A particle in a polyomino of 15 squares with one partition

· · · A B · ·
C D E F G H ·
I J K L M N O

A to O are unit squares. A wall of zero thickness stands between I and J. Bound the lowest eigenvalue λ of the continuum −∇² in the lettered region, with ψ = 0 on its walls. How is the kinetic energy shared between the directions?

Bounds, including the ranges in percent, are rounded outwards (lower ones down, upper ones up). Gaps and those ranges come from the printed bounds.

Enlarging the region lowers λ, so the enclosing 7×3 box gives λ ≥ π²(1/49 + 1/9) ≥ 1.298. Rounding it into a disc of the same area 15 also lowers it (Faber–Krahn), so λ ≥ 2.4048²π/15 ≥ 1.211. Along a wall-to-wall chord of length ℓ, the kinetic energy is at least π²/ℓ² per unit probability. Summed over the axis-parallel chords through a point, 1/ℓ² is 1/36 + 1/9 = 5/36 in F, G, L and M; 1/36 + 1/4 = 5/18 in C, D, E, H, J, K and N; 1/9 + 1/4 = 13/36 in A and B; 1/36 + 1 = 37/36 in O; 1/4 + 1 = 5/4 in I. So λ ≥ 5π²/36 ≥ 1.370.

The inscribed 5×2 rectangle DEFGHJKLMN gives λ ≤ 29π²/100 ≤ 2.863. A better trial state mixes the normalized ground states of two rectangles, each extended by zero: u₁ on DEFGHJKLMN (5×2, level 2.863) and u₂ on ABFGLM (2×3, level 3.565). Where they overlap, (∫uᵢuⱼ, ∫∇uᵢ·∇uⱼ) is (0.597, 0.892) for u₁u₂. These are rounded to the safe side, and ψ = 5u₁ + 3u₂ has ∫ψ² ≥ 51.91 and ∫|∇ψ|² ≤ 130.42, so λ ≤ 2.513.

Hersch's method gives each shared edge its own number p, and adds p∫ψ² over that edge to the energy on one side and −p∫ψ² on the other, which changes nothing in total. Each square then separates into intervals with these Robin coefficients at their ends (∞ at walls), and λ is at least the lowest square's level. The table gives each interval's two coefficients and its ground state, with rounded constants and coordinates measured within the square, and adds up the exact levels, each rounded down.

square | x ends: ground state | y ends: ground state | level ≥
A | (∞, 0.05): sin(1.60x) | (−1.16, ∞): sinh(0.704(1−y)) | 2.566 − 0.496 = 2.070
B | (−0.05, ∞): sin(1.54(1−x)) | (−1.1, ∞): sinh(0.553(1−y)) | 2.366 − 0.307 = 2.059
C | (∞, −2.03): sinh(1.95x) | (2.81, ∞): sin(2.43(1−y)) | −3.800 + 5.899 = 2.099
D | (2.03, −0.98): sinh(0.839x + 0.44) | (0.16, ∞): sin(1.67(1−y)) | −0.704 + 2.777 = 2.073
E | (0.98, −0.94): sinh(0.933x + 1.9) | (0.25, ∞): sin(1.72(1−y)) | −0.871 + 2.942 = 2.071
F | (0.94, 0.06): cos(0.884x − 0.82) | (0.39, 1.16): cos(1.13y − 0.33) | 0.781 + 1.277 = 2.058
G | (−0.06, 1.25): cos(0.886x + 0.068) | (0.42, 1.1): cos(1.13y − 0.36) | 0.785 + 1.274 = 2.059
H | (−1.25, ∞): sinh(0.888(1−x)) | (0.2, ∞): sin(1.69(1−y)) | −0.789 + 2.851 = 2.062
I | (∞, ∞): sin(πx) | (∞, −2.81): sinh(2.79y) | 9.869 − 7.778 = 2.091
J | (∞, −1.02): sinh(0.245x) | (∞, −0.16): sin(1.46y) | −0.061 + 2.136 = 2.075
K | (1.02, −0.43): sin(0.355x + 0.34) | (∞, −0.25): sin(1.39y) | 0.126 + 1.941 = 2.067
L | (0.43, 0.06): cos(0.664x − 0.57) | (∞, −0.39): sin(1.27y) | 0.441 + 1.622 = 2.063
M | (−0.06, 0.73): cos(0.713x + 0.084) | (∞, −0.42): sin(1.25y) | 0.508 + 1.551 = 2.059
N | (−0.73, 2.81): sin(0.130(1−x) + 0.046) | (∞, −0.2): sin(1.43y) | 0.016 + 2.050 = 2.066
O | (−2.81, ∞): sinh(2.79(1−x)) | (∞, ∞): sin(πy) | −7.778 + 9.869 = 2.091

Hence λ ≥ 2.058, set by F. Subdividing tightens this. Each row below uses the optimal p on its grid for the lower bound, and Rayleigh–Ritz with piecewise biquadratic functions for the upper one. Graded parts grow as 1:3:5:… from both ends.

parts per side | numbers p | functions | lower | upper | gap/upper | time
1 | 19 | 39 | 2.062 | 2.225 | 7.3% | 6 ms
2 equal | 98 | 197 | 2.123 | 2.205 | 3.7% | 20 ms
4 equal | 436 | 873 | 2.159 | 2.198 | 1.8% | 30 ms
8 equal | 1832 | 3665 | 2.178 | 2.196 | 0.82% | 0.1 s
8 graded | 1832 | 3665 | 2.1848 | 2.1938 | 0.41% | 0.1 s
16 graded | 7504 | 15009 | 2.1909 | 2.1935 | 0.12% | 0.8 s

The certificate's 2.058 closes 84% of the gap between the chords' 1.370 and the upper bound 2.1935.

Let T be the ground state's kinetic energy along the x axis. Multiplying that term by t is the same as dividing lengths along the axis by √t, and the new level is at most 2.1935 + (t − 1)T.

t | lower | upper | hence
0.25 | 1.5072 | 1.5091 | T ≤ 0.916
0.64 | 1.9166 | 1.9202 | T ≤ 0.770
0.81 | 2.0539 | 2.0579 | T ≤ 0.735
1.21 | 2.3224 | 2.3271 | T ≥ 0.613
1.44 | 2.4542 | 2.4591 | T ≥ 0.592
4 | 3.5406 | 3.5474 | T ≥ 0.449

With 2.1909 ≤ λ ≤ 2.1935, T is 27% to 34% of λ along x (the best trial state has 30.7%).